Three strictly correlated electrons in a power-law dot with a Gaussian core

In the continuous plane, three electrons have a density ρ that is the sum of a part ∝ exp(−r²), holding 1, and a part ∝ (1 + r²/36)⁻⁵, holding 2. Pairs at distance d repel with w = 1/d. V is the least mean repulsion of any plan, a joint distribution of the 3 positions with density ρ.

Bounds on V and on integrals are rounded outwards (lower ones down, upper ones up), and percentages come from the printed numbers. The tangent's constant term is rounded down.

For a closed-form bound, project each position stereographically to a unit vector X in three dimensions, with r = 1.9 on the equator. Then 1/d = cc′/|X − X′| for c² = 3.8/(3.61 + r²). By its tangent in |X − X′|² near 1.7², 1/|X − X′| is at least 0.6787 + 0.2035 X·X′. The pair sums are squares of Σc and ΣcX less self-terms, and a mean square is at least the squared mean. With ∫ρc ≥ 2.151, ∫ρc² ≤ 1.699 and |∫ρcX| ≥ 0.55, this gives V ≥ ½[0.6787(2.151² − 1.699) + 0.2035(0.55² − 1.699)] ≥ 0.851.

Upper bounds. The mean number N(r) within r is 1, 2 at r = 1.15, 2.61. Cut ρ into 1200 thin annuli of equal weight, deal them into 400 equally likely configurations, optimize each one's angles and rotate it at random. Placing electrons at N(r) = t, 1 + t, 2 + t for 0 < t < 1 gives V ≤ 0.90620, the zigzag t, 2 − t, 2 + t gives 0.85679, and annealing the deal gives 0.85634 (2 s).

Lower bounds. Suppose w ≥ g = u(r) + u(r′) + Σ_{l≤L} K_l(r, r′) cos lθ at all radii and mutual angles θ, where each kernel K_l is positive semidefinite. Summed over all pairs and self-pairs, its term is a sum of squared multipole moments, which average at least those of ρ (zero for l > 0). So V ≥ 2∫ρu + ½∬ρρK₀ − ½Σ∫ρK_l(r, r). A semidefinite program finds g in 18 radial splines, and interval arithmetic checks it everywhere, lowering it slightly where needed. Gaps to the best plan are relative to its repulsion:
L | unknowns | V ≥ | gap | time | g at r = r′ = 1.7
0 | 171 | 0.79310 | 7.4% | 4 s | 0.294
1 | 342 | 0.85597 | 0.043% | 6 s | 0.394 + 0.108 cos θ
2 | 513 | no gain | 0.043% | 7 s | 0.393 + 0.108 cos θ
3 | 684 | 0.85598 | 0.042% | 8 s | 0.394 + 0.109 cos θ
Terms of g under 0.0005 in size are left out.

So 0.85598 ≤ V ≤ 0.85634. What follows is uncertified.

The bound's derivative approximates the Kantorovich potential v = δV/δρ; a trap −v would balance the repulsion. The last three columns are averages over the best plan, for an electron at r and for the count within r:
r | N(r) | ρ | v − v(5.3) | r² × outward force | distance to nearest neighbour | count's variance
0.42 | 0.20 | 0.34 | 0.704 | 0.02 | 2.5 | 0.16
0.79 | 0.60 | 0.24 | 0.643 | 0.12 | 2.3 | 0.24
1.1 | 0.95 | 0.15 | 0.581 | 0.25 | 2.2 | 0.05
1.4 | 1.24 | 0.099 | 0.517 | 0.42 | 2.3 | 0.21
1.7 | 1.48 | 0.066 | 0.453 | 0.61 | 2.4 | 0.25
2.2 | 1.78 | 0.040 | 0.353 | 0.92 | 2.6 | 0.24
2.8 | 2.09 | 0.027 | 0.250 | 1.21 | 2.9 | 0.13
3.6 | 2.42 | 0.015 | 0.145 | 1.47 | 3.6 | 0.24
5.3 | 2.80 | 0.0040 | 0 | 1.77 | 5.4 | 0.16

How closely the rounded series for g follow w at r = r′ = 1.7:
θ | w | L = 1 | L = 2 | L = 3
15° | 2.253 | 0.498 | 0.497 | 0.499
30° | 1.136 | 0.488 | 0.487 | 0.488
45° | 0.769 | 0.470 | 0.469 | 0.471
60° | 0.588 | 0.448 | 0.447 | 0.449
75° | 0.483 | 0.422 | 0.421 | 0.422
90° | 0.416 | 0.394 | 0.393 | 0.394
105° | 0.371 | 0.366 | 0.365 | 0.366
120° | 0.340 | 0.340 | 0.339 | 0.340
150° | 0.304 | 0.300 | 0.299 | 0.300
180° | 0.294 | 0.286 | 0.285 | 0.285

Each program's dual is a relaxed pair distribution. In any plan 3 + 2⟨Σ_{i<j} cos lθ⟩ is a mean square, but these distributions need to keep it nonnegative only for l ≤ L:
l | L = 1 | L = 2 | L = 3 | plan
1 | 0.4 | 0.4 | 0.4 | 0.3
2 | 1.1 | 1.2 | 1.2 | 1.0
3 | 5 | 5 | 5 | 5
4 | 2.6 | 2.5 | 2.6 | 4
5 | 4 | 4 | 4 | 3
6 | 1.8 | 1.9 | 1.8 | 1.9

Some of the plan's configurations, as radii and angles from the outermost, with their repulsion before rounding:
3.2 at 0°, 2.4 at 144°, 0.29 at 274°: repulsion 0.884
3.6 at 0°, 2.0 at 130°, 0.53 at 275°: repulsion 0.884
2.5 at 0°, 2.2 at 121°, 0.71 at 245°: repulsion 0.975
4.9 at 0°, 1.4 at 113°, 0.88 at 274°: repulsion 0.824
6.9 at 0°, 1.2 at 100°, 1.1 at 270°: repulsion 0.732